Forces and potentials from energy bounds for ¹A′ and ³A′ in LiHeH⁴⁺ (isosceles triangle with apex angle 120°, R = 1.25 bohr)

Two electrons move in the continuum around fixed nuclei: Li and H are each a distance R from He, at an angle of 120°, where R = 1.25. In atomic units Ĥ = h₁ + h₂ + 1/r₁₂, with h = −∇²/2 − 3/r_Li − 2/r_He − 1/r_H. Energies omit the nuclear repulsion, 2/1.25 + 6/1.25 + 3/2.165 ≈ 7.786. The point group is Cs, with Li at (0.75, 0, 0), He at (−0.46, −0.30, 0) and H at (−1.33, 0.60, 0). In each of the sectors ¹A′ (totally symmetric) and ³A′, the levels are E₀ ≤ E₁ ≤ …, with each multiplet counted once. What does an enclosure of E₀ prove about the exact state?

Bounds are rounded outwards (lower ones and ρ down, upper ones up), and the factor 2λ + 2c − s is rounded up. Relative widths come from the printed numbers.

Certified lower bounds on the levels of h include −6.676 (1a′), −4.805 (2a′), −3.089 (3a′) and −2.563 (4a′). Their sums bound the levels of Ĥ, as the repulsion is positive. Bazley's projection, 1/r₁₂ ≥ (Q r₁₂ Q)⁻¹ with Q spanned by the pairs of 36 orbitals, restores part of it:

sector | some low configurations without repulsion | Bazley's E₀ ≥ | Bazley's E₁ ≥
¹A′ | (1a′)² −13.352, 1a′ 2a′ −11.481, 1a′ 3a′ −9.765 | −11.904 | −10.430
³A′ | 1a′ 2a′ −11.481, 1a′ 3a′ −9.765, 1a′ 4a′ −9.239 | −10.734 | −9.121

A normalized ψ of K correlated Gaussians has λ = ⟨Ĥ⟩ and r = (Ĥ − λ)ψ. Even with half its kinetic energy, h is certified to stay above −12.1. So with T the electrons' kinetic energy and any s > 0, Ĥ + c ≥ (T + s)/2 for c = 24.2 + s/2. Given ρ ≤ E₁ and μ ≥ ⟨r|(Ĥ + c)⁻¹|r⟩, the weighted Temple inequality bounds λ − E₀ by ε = μ(ρ + c)/(ρ − λ). Where Bazley's bound on E₀ is closer, ε is the distance to that. The part χ of ψ orthogonal to the exact state lies above ρ and has ⟨χ|Ĥ − E₀|χ⟩ ≤ ε, so ‖χ‖² ≤ b = ε/(ρ − λ) and ⟨χ|T|χ⟩ ≤ τ = 2ε + (2λ + 2c − s)b. By hydrogen's inequality ⟨χ|1/r|χ⟩ ≤ ‖χ‖‖∇χ‖, its 1/r₁₂ is at most √(bτ), and its Σ1/r over both electrons twice that. For an operator A ≥ 0, √⟨A⟩ obeys the triangle inequality, so the exact mean lies between the two values (√⟨ψ|A|ψ⟩ ± √⟨χ|A|χ⟩)², once the larger is divided by 1 − b. Each step is rounded outwards, with μ covering the rounding of λ, and each ± has one more unit in its last digit for the rounding of the root before it.

¹A′ has ρ = −10.43, s = 5 and c = 26.7. Some smaller bases give:

K | λ | μ | ε | b | τ | √(T in ψ) ± √τ | exact T
32 | −11.7933 | 0.00406 | 0.0485 | 0.0356 | 0.981 | 2.598 ± 0.992 | [2, 14]
64 | −11.79490 | 0.000491 | 0.00586 | 0.00430 | 0.119 | 2.598 ± 0.346 | [5.0, 8.8]
128 | −11.795085 | 4.57×10⁻⁵ | 0.000545 | 0.000400 | 0.0111 | 2.598 ± 0.107 | [6.2, 7.4]

At K = 256 (42 s), λ = −11.7951001 and μ = 5.70×10⁻⁶. Rounding up, ε = 0.0000680, b = 0.0000680/1.3651001 = 4.99×10⁻⁵, τ = 2·0.0000680 + 24.81·4.99×10⁻⁵ = 0.00138 and √(bτ) = 0.000263.

A | mean in ψ | its root ± √(bound in χ) | exact mean | relative width
T | 6.74883 | 2.5979 ± 0.0373 | [6.55, 6.95] | 5.9%
1/r₁₂ | 1.34729 | 1.1607 ± 0.0164 | [1.309, 1.386] | 5.7%
Σ1/r_Li | 4.78786 | 2.1881 ± 0.0231 | [4.68, 4.89] | 4.4%
Σ1/r_He | 2.22627 | 1.4921 ± 0.0231 | [2.15, 2.30] | 6.7%
Σ1/r_H | 1.07510 | 1.0369 ± 0.0231 | [1.027, 1.124] | 9.0%

³A′ has ρ = −9.121, s = 5 and c = 26.7. Some smaller bases give:

K | λ | μ | ε | b | τ | √(T in ψ) ± √τ | exact T
32 | −10.7112 | 0.00398 | 0.0228 | 0.0144 | 0.435 | 2.712 ± 0.661 | [4.2, 11.6]
64 | −10.71284 | 0.000491 | 0.00543 | 0.00342 | 0.104 | 2.712 ± 0.324 | [5.7, 9.3]
128 | −10.713021 | 5.58×10⁻⁵ | 0.000617 | 0.000388 | 0.0118 | 2.712 ± 0.110 | [6.7, 8.0]

At K = 256 (44 s), λ = −10.7130402 and μ = 8.62×10⁻⁶. Rounding up, ε = 0.0000952, b = 0.0000952/1.5920402 = 5.98×10⁻⁵, τ = 2·0.0000952 + 26.98·5.98×10⁻⁵ = 0.00181 and √(bτ) = 0.000329.

A | mean in ψ | its root ± √(bound in χ) | exact mean | relative width
T | 7.35468 | 2.7120 ± 0.0427 | [7.12, 7.59] | 6.4%
1/r₁₂ | 0.74024 | 0.8604 ± 0.0183 | [0.709, 0.773] | 8.6%
Σ1/r_Li | 3.85214 | 1.9627 ± 0.0258 | [3.75, 3.96] | 5.5%
Σ1/r_He | 2.95364 | 1.7186 ± 0.0258 | [2.86, 3.05] | 6.4%
Σ1/r_H | 1.34425 | 1.1594 ± 0.0258 | [1.28, 1.41] | 9.7%

The total energy E is E₀ ∈ [λ − ε, λ] plus the centres' own [7.7856, 7.7857]. The virial theorem gives the force on a uniform stretch, −R dE/dR = E + ⟨T⟩:

state | E | E + ⟨T⟩ | dE/dR | the frame tends to
¹A′ | [−4.0096, −4.0094] | [2.5404, 2.9406] | [−2.36, −2.03] | expand
³A′ | [−2.9276, −2.9273] | [4.1924, 4.6627] | [−3.74, −3.35] | expand

The exact means are ordered as follows.
T: ¹A′ < ³A′
1/r₁₂: ³A′ < ¹A′
Σ1/r_Li: ³A′ < ¹A′
Σ1/r_He: ¹A′ < ³A′
Σ1/r_H: ¹A′ < ³A′